The spin of six strongly repelling electrons on a seven-site cluster with 15 bonds

The seven sites have one orbital each, and the 15 bonds are 1–2–…–7, 1–3, 1–6, 1–7, 2–4, 2–7, 3–6, 3–7, 4–7 and 5–7. The Hamiltonian is H = −t Σ hᵢⱼ + U Σ nᵢ↑nᵢ↓, where hᵢⱼ = Σσ (c†ᵢσ cⱼσ + h.c.) hops along a bond. Here t = −1, so energies are in units of |t|.

This finite Hubbard model holds six electrons, and E(S) is its lowest energy with total spin S. Which spin does the ground state have at large U, and from which U on can that be proved?

Each U that suffices for the proof is rounded up, as are bounds marked ≤, and any U up to which a trial state wins is rounded down. Ratios and percentages come from the printed numbers.

The one-electron levels are −2, −1.61803, −1.45573, −0.77551, 0.61803, 0.79950 and 4.43173. The fully polarized state fills the lowest six, for an energy of −4.4317 at any U. There is one hole, and the product of the matrix elements −t is positive around every loop, so Nagaoka's theorem puts that state among the lowest at U = ∞. Let T be the hopping, P project on states with no doubly occupied site, and Q = 1 − P. At U = ∞ only PTP is left.

S | multiplets in P | in Q | lowest of T | lowest of PTP
0 | 35 | 455 | −10.1475 | −3.60088
1 | 63 | 525 | −9.4673 | −3.95126
2 | 35 | 105 | −7.2312 | −4.22586
3 | 7 | 0 | −4.4317 | −4.43173

The septet wins at U = ∞, and since that state feels no repulsion, its energy E* ≈ −4.43173 is an upper bound at every U. For another spin, let γ be the height of PTP above E*, and κ the depth of T below E*, so that Q(H − E*)Q ≥ U − κ. With B = QTP, the Schur complement shows that this spin lies above E* once U > κ + ‖B(PTP − E*)⁻¹B†‖, and more crudely once U > κ + ‖B‖²/γ. For S = 2 the crude value is about 2.7995 + 18.67/0.20587. Keeping all of QHQ gives the exact U at which the spin passes E*. Each value is rounded up and verified (0.4 s in all), and covers every larger U.

S | κ | γ | ‖B‖² | U that suffices: crude | with the resolvent | with all of QHQ
0 | 5.7158 | 0.83085 | 28.91 | 40.6 | 22.7 | 15.8
1 | 5.0356 | 0.48047 | 25.14 | 57.4 | 24.7 | 18.5
2 | 2.7995 | 0.20587 | 18.67 | 93.5 | 29.7 | 25.7

So the ground state is a septet for every U ≥ 25.7. The crude test asks for 3.6 times that, and the resolvent for 1.16 times. Trial states show where full polarization fails. Moving the top electron to the lowest orbital with its spin reversed gains 2.7995, and costs U times the double occupancy Σ⟨nᵢ↑⟩⟨nᵢ↓⟩ = 0.742×0.250 + 2×0.830×0.250 + 0.423×0.250 ≈ 0.706. A Gutzwiller factor g on the doubly occupied amplitudes trades one for the other.

g | ⟨T⟩ − E* ≤ | double occupancy ≤ | beats E* for U <
1 | −2.7995 | 0.70593 | 3.96
0.7 | −2.6300 | 0.54050 | 4.86
0.5 | −2.1591 | 0.37506 | 5.75
0.3 | −1.1479 | 0.17767 | 6.46
0.2 | −0.4061 | 0.08761 | 4.63
0.1 | 0.4427 | 0.02345 | never

The best state with one reversed spin beats E* up to U = 25.6. The threshold for full polarization therefore lies between 25.6 and 25.7. The table's best Gutzwiller state gets to 25% of the latter. Uncertified values of E(S) − E*, for the spins that depend on U, are:

U | S = 0 | S = 1 | S = 2
1 | −4.464 | −4.052 | −2.155
2 | −3.465 | −3.236 | −1.645
5 | −1.656 | −1.641 | −0.789
10 | −0.478 | −0.566 | −0.317
20 | 0.179 | 0.039 | −0.058
50 | 0.571 | 0.304 | 0.100
100 | 0.701 | 0.393 | 0.153

Other electron numbers N < 7 go the same way.

N | E* | other S | κ | γ | ‖B‖² | U with the resolvent | with all of QHQ
2 | −3.6180 (S = 1) | 0 | 0.3820 | 0.3608 | 18.32 | 6.32 | 2.32
3 | −5.0738 (S = 3/2) | 1/2 | 0.5442 | 0.3996 | 20.29 | 6.68 | 2.68
4 | −5.8493 (S = 2) | 0 | 1.3868 | 0.6401 | 25.74 | 10.4 | 5.8
4 | the same | 1 | 1.2245 | 0.2627 | 21.50 | 18.3 | 13.9
5 | −5.5947 (S = 3/2) | 1/2 | 3.0971 | 0.2245 | 26.63 | 37.4 | 32.3
5 | the same | 5/2 | −0.3635 | 0.3635 | 0.00 | 0 | 0